Handy–Bessis bounds for the double well 0.25x⁴ − 2x²

A particle on the whole line has H = p² + V, with V = 0.25x⁴ − 2x² and ħ = 2m = 1. V has local minima of −4.00 at x ≈ ±2.00; a local maximum of 0 at x = 0. Bound the lowest level, E₀.

Bounds, including derived ones, are rounded outwards (lower ones down, upper ones up). Widths come from the printed numbers.

The lowest state has no node, so μₜ = ∫xᵗψ dx are the moments of a positive measure. For a test function h, (H − E)h = R with
  R = −h″ + (0.25x⁴ − 2x² − E)h.
At E = E₀, ∫Rψ dx = 0. Taking h = xᵗ for even t gives
  0.25μₜ₊₄ − 2μₜ₊₂ − Eμₜ − t(t − 1)μₜ₋₂ = 0
With μ₀ = 1, in terms of E and μ₂,
  μ₄ = 4E + 8μ₂
  μ₆ = 8 + 32E + 64μ₂ + 4Eμ₂
  μ₈ = 64 + 256E + 16E² + 560μ₂ + 64Eμ₂
  μ₁₀ = 512 + 2560E + 256E² + 5440μ₂ + 768Eμ₂ + 16E²μ₂
  μ₁₂ = 5888 + 27904E + 3072E² + 64E³ + 57856μ₂ + 9280Eμ₂ + 384E²μ₂

Their Hankel matrix must be positive. For instance,
  μ₄ − μ₂² = 4E + 8μ₂ − μ₂² ≥ 0
  μ₂μ₆ − μ₄² = −16E² + 8μ₂ − 32Eμ₂ + 4Eμ₂² ≥ 0
Where that fails, some h has R > 0, which the integral above forbids at E₀. At E = −2.36,
  h = x¹² − 46x¹⁰ + 770x⁸ − 5100x⁶ + 4300x⁴ + 57000x² + 50000
  h″ = 132x¹⁰ − 4140x⁸ + 43120x⁶ − 153000x⁴ + 51600x² + 114000
  R = 0.25x¹⁶ − 13.5x¹⁴ + 286.86x¹² − 3055.56x¹⁰ + 17232.2x⁸ − 49506x⁶ + 61648x⁴ − 17080x² + 4000
R is positive, with minimum 2600 at x ≈ ±0.414. As h > 0 too, the local energy E + R/h exceeds E, and E₀ > −2.36 (Barta).
At E = −2.1,
  h = x¹⁴ − 70x¹² + 1920x¹⁰ − 25300x⁸ + 150000x⁶ − 170000x⁴ − 1130000x² − 1050000
  h″ = 182x¹² − 9240x¹⁰ + 172800x⁸ − 1416800x⁶ + 4500000x⁴ − 2040000x² − 2260000
  R = 0.25x¹⁸ − 19.5x¹⁶ + 622.1x¹⁴ − 10494x¹² + 101372x¹⁰ − 568430x⁸ + 1789300x⁶ − 2859500x⁴ + 1767000x² + 55000
R is positive, with minimum 16000 at x ≈ ±1.44. Here h changes sign at x ≈ ±3.41. Kept only where h < 0, so that hR < 0, the test function is a trial state of energy below E, so E₀ < −2.1.
The table has the best bounds found as more moments are used, each with an exactly checked h. Diagonalization guides the search for E. The interval's width is relative to the first excitation energy, E₁ − E₀ ≈ 0.0957.

moments up to | largest parity block | E₀ | width | seconds
x⁴ | 2 | ≥ −4.010 | — | 0.02
x⁶ | 2 | ≥ −4.010 | — | 0.02
x⁸ | 3 | ≥ −3.888 | — | 0.02
x¹⁰ | 3 | [−2.812, 0.299] | 33 | 0.02
x¹² | 4 | [−2.812, −1.449] | 14 | 0.02
x¹⁴ | 4 | [−2.774, −1.620] | 12 | 0.03
x¹⁶ | 5 | [−2.315, −1.620] | 7.3 | 0.03
x²⁰ | 6 | [−2.269, −2.138] | 1.4 | 0.04
x²⁴ | 7 | [−2.223, −2.1943] | 0.30 | 0.04
x²⁸ | 8 | [−2.2018, −2.1951] | 0.070 | 0.05
x³² | 9 | [−2.19935, −2.1984] | 0.0099 | 0.06
x⁴⁰ | 11 | [−2.199208, −2.1991817] | 2.7×10⁻⁴ | 0.1

Any positive factor may multiply both the measure and the test function, which changes the recursion. With moments up to x²⁴, and factors scaled to the diagonalized state's size:

factor | E₀ | width
exp(−0.03x²) | [−2.212, −2.1948] | 0.18
exp(−0.08x²) | [−2.206, −2.192] | 0.15
exp(−0.2x²) | [−2.2002, −2.193] | 0.075

With the factor exp(−0.2x²),
  R = −h″ + 0.8xh′ + (0.25x⁴ − 2.16x² + 0.4 − E)h
  0.25μₜ₊₄ − 2.16μₜ₊₂ + [0.4(2t + 1) − E]μₜ − t(t − 1)μₜ₋₂ = 0
At E = −2.22,
  h = x¹⁴ − 46x¹² + 760x¹⁰ − 4600x⁸ − 2600x⁶ + 61800x⁴ + 315000x² + 242000
  h′ = 14x¹³ − 552x¹¹ + 7600x⁹ − 36800x⁷ − 15600x⁵ + 247200x³ + 630000x
  h″ = 182x¹² − 6072x¹⁰ + 68400x⁸ − 257600x⁶ − 78000x⁴ + 741600x² + 630000
  R = 0.25x¹⁸ − 13.66x¹⁶ + 303.18x¹⁴ − 3535.72x¹² + 23429.2x¹⁰ − 88826x⁸ + 183570x⁶ − 182224x⁴ + 64980x² + 4040
R is positive, with minimum 1300 at x ≈ ±1.07. Also h > 0, so E₀ > −2.22.
At E = −2.18,
  h = x¹⁶ − 80x¹⁴ + 2470x¹² − 35300x¹⁰ + 206000x⁸ + 20000x⁶ − 2200000x⁴ − 12100000x² − 9100000
  h′ = 16x¹⁵ − 1120x¹³ + 29640x¹¹ − 353000x⁹ + 1648000x⁷ + 120000x⁵ − 8800000x³ − 24200000x
  h″ = 240x¹⁴ − 14560x¹² + 326040x¹⁰ − 3177000x⁸ + 11536000x⁶ + 600000x⁴ − 26400000x² − 24200000
  R = 0.25x²⁰ − 22.16x¹⁸ + 805.68x¹⁶ − 15502.6x¹⁴ + 172392.6x¹² − 1139474x¹⁰ + 4433680x⁸ − 9661400x⁶ + 10545000x⁴ − 4522000x² + 722000
R is positive, with minimum 26000 at x ≈ ±1.65. Here h changes sign at x ≈ ±3.60, so E₀ < −2.18.

moments up to | E₀ with this factor | width | seconds
x⁴ | ≥ −4.268 | — | 0.02
x⁶ | [−3.278, 0.557] | 40 | 0.02
x⁸ | [−3.278, −1.113] | 23 | 0.02
x¹⁰ | [−3.124, −1.165] | 20 | 0.02
x¹² | [−2.365, −1.165] | 13 | 0.02
x¹⁴ | [−2.365, −2.032] | 3.5 | 0.02
x¹⁶ | [−2.351, −2.115] | 2.5 | 0.03
x²⁰ | [−2.213, −2.186] | 0.28 | 0.03
x²⁴ | [−2.2002, −2.193] | 0.075 | 0.03
x²⁸ | [−2.2000, −2.19880] | 0.013 | 0.05
x³² | [−2.19926, −2.199158] | 0.0011 | 0.05
x⁴⁰ | [−2.1991878, −2.1991855] | 2.4×10⁻⁵ | 0.08

Let E* be the lowest level for odd states. With test functions x exp(−0.2x²) h,
  R = −h″ + (0.8x − 2x⁻¹)h′ + (0.25x⁴ − 2.16x² + 1.2 − E)h
  0.25μₜ₊₄ − 2.16μₜ₊₂ + [0.4(2t + 3) − E]μₜ − t(t + 1)μₜ₋₂ = 0
  μ₄ = −4.8 + 4E + 8.64μ₂
  μ₆ = (−10920 + 21600E + 39656μ₂ + 2500Eμ₂)/625
  μ₈ = (−1038720 + 3265600E + 250000E² + 7439696μ₂ + 1080000Eμ₂)/15625
At E = −2.17,
  h = x¹² − 60x¹⁰ + 1320x⁸ − 12000x⁶ + 29000x⁴ + 87000x² + 252000
  h′ = 12x¹¹ − 600x⁹ + 10560x⁷ − 72000x⁵ + 116000x³ + 174000x
  h″ = 132x¹⁰ − 5400x⁸ + 73920x⁶ − 360000x⁴ + 348000x² + 174000
  R = 0.25x¹⁶ − 17.16x¹⁴ + 472.57x¹² − 6689.4x¹⁰ + 52666.4x⁸ − 233970x⁶ + 569610x⁴ − 691930x² + 327240
R is positive, with minimum 2200 at x ≈ ±1.23. Also h > 0, so E* > −2.17.
At E = −2,
  h = x¹⁰ − 32x⁸ + 320x⁶ − 550x⁴ − 4100x² − 7600
  h′ = 10x⁹ − 256x⁷ + 1920x⁵ − 2200x³ − 8200x
  h″ = 90x⁸ − 1792x⁶ + 9600x⁴ − 6600x² − 8200
  R = 0.25x¹⁴ − 10.16x¹² + 160.32x¹⁰ − 1245.9x⁸ + 5027x⁶ − 10004x⁴ + 7736x² + 280
R is positive, with minimum 180 at x ≈ ±2.36. Here h changes sign at x ≈ ±3.36, so E* < −2.
Moments up to x⁴⁰ put E* in [−2.10349482, −2.1034931], and E* − E₀ in [0.09569068, 0.09569470].